Temple's bound with a proved gap for the anion of maleimide in the Hubbard model

The neutral parent is C₄H₃NO₂, with the SMILES O=C1C=CC(=O)N1. Its seven heavy atoms, numbered in that order, have one π orbital each, and the seven bonds are 1–2–3–4–5–6, 2–7 and 5–7. The Hamiltonian is H = −t Σ hᵢⱼ + Σ εᵢnᵢ + U Σ nᵢ↑nᵢ↓, where hᵢⱼ = Σσ (c†ᵢσ cⱼσ + h.c.) hops along a bond. Here t = 1 and U = 0.5, so energies are in units of t. The site energy εᵢ is −1 on oxygens 1 and 6, −1.75 on nitrogen 7, and 0 elsewhere.

With nine π electrons and total spin 1/2, this finite lattice model has 490 multiplets, with energies E₀ ≤ E₁ ≤ …. We bound E₀ from both sides, using only products of the Hamiltonian with vectors.

Bounds are rounded outwards: lower ones (including Temple's ρ) down, and upper ones (the mean energies) up. Differences and percentages come from the printed numbers.

Temple's inequality says that a state with mean energy m and variance σ² gives E₀ ≥ m − σ²/(ρ − m), provided that m < ρ ≤ E₁. It follows from ⟨(H − E₀)(H − ρ)⟩ ≥ 0. A Ritz value for E₁ is an upper bound, so it can't serve as ρ. But the repulsion is positive, so no level Eⱼ falls as U grows, with the site energies held fixed, and at U = 0 all are known. The Hückel levels are −2.8653, −1.7321, −1.3290, −1, 0, 1.4443 and 1.7321. Listing their occupations from the lowest up, the free doublets begin:

level | occupations | energy
E₀ | 22221 | −13.8528
E₁ | 22212 | −12.8528
E₂ | 22122 | −12.5238
E₃ | 222201 | −12.4085
E₄–E₅ | 2222001, 21222 | −12.1207
E₆–E₇ | 222111 | −11.4085

The free E₁ gives ρ = −12.853, but at U = 0.5 the best trial state has m = −12.330356, which is above it. So start from E₆ ≥ −11.409 and raise U in steps, with the start and the steps planned from the numerical low spectrum up to the final U. Eⱼ ≥ x means that at most j levels lie below x, so finding i of them in a window under x leaves at most j − i below the window, there and at all larger U. Residuals verify each value to 10⁻⁴ (<0.01 s in all, without the planning).

U | known | eigenvalues found below that | conclusion
0.2 | E₆ ≥ −11.409 | −11.5223, −11.5241 | E₄ ≥ −11.525
0.25 | E₄ ≥ −11.525 | −11.6558, −11.7842 | E₂ ≥ −11.785
0.35 | E₂ ≥ −11.785 | −11.8183 | E₁ ≥ −11.819

So ρ = −11.819 is valid at U = 0.5, whereas such a chain from E₂ or E₄ is estimated to end near −12.55 or −12.41. The trial states are Lanczos vectors grown from the free ground doublet, which has Σ⟨nᵢ↑nᵢ↓⟩ = 2×0.698 + 2×0.172 + 2×0.297 + 0.760 = 3.094, and so m ≈ −13.8528 + 0.5×3.094. The tridiagonal matrix begins with −12.31, −6.94, −6.79, −6.08, −2.31 on its diagonal and 0.34, 1.88, 2.51, 3.54 beside it. Lehmann's bound is Temple's for the vector of the same Krylov space that makes it highest. Widths are shares of the 0.0254 that m gains in all.

Lanczos steps | m ≥ E₀ | σ² | ρ − m | Temple | width | Lehmann | width
0 | −12.305 | 0.113 | 0.486 | −12.54 | 925% | −12.54 | 925%
1 | −12.3265 | 0.0136 | 0.5075 | −12.354 | 108% | −12.351 | 96%
2 | −12.3293 | 0.00359 | 0.5103 | −12.3364 | 28% | −12.3346 | 21%
3 | −12.3300 | 0.00182 | 0.5110 | −12.3336 | 14% | −12.3321 | 8.3%
4 | −12.3302671 | 0.000477 | 0.5112671 | −12.33121 | 3.7% | −12.33088 | 2.4%
6 | −12.330352 | 0.000022 | 0.511352 | −12.330396 | 0.17% | −12.330386 | 0.13%
8 | −12.330356 | 0.0000017 | 0.511356 | −12.330360 | 0.016% | −12.330359 | 0.012%

Taking E₀ ≈ −12.330356, after no steps the upper bound is off by 0.025 and Temple's by 0.21. The inequality allows the admixed states to sit at ρ, 0.511 above E₀, while their typical excitation energy σ²/(m − E₀) is 0.113/0.025 ≈ 4.5. The numerical E₁ ≈ −11.385 in place of ρ would narrow Temple's last bracket by a factor of 1.85. Temple's last bound is −12.330360, and Lehmann's best gives −12.330359 ≤ E₀ ≤ −12.330356. This doublet is nondegenerate, with the next at least 0.511356 higher.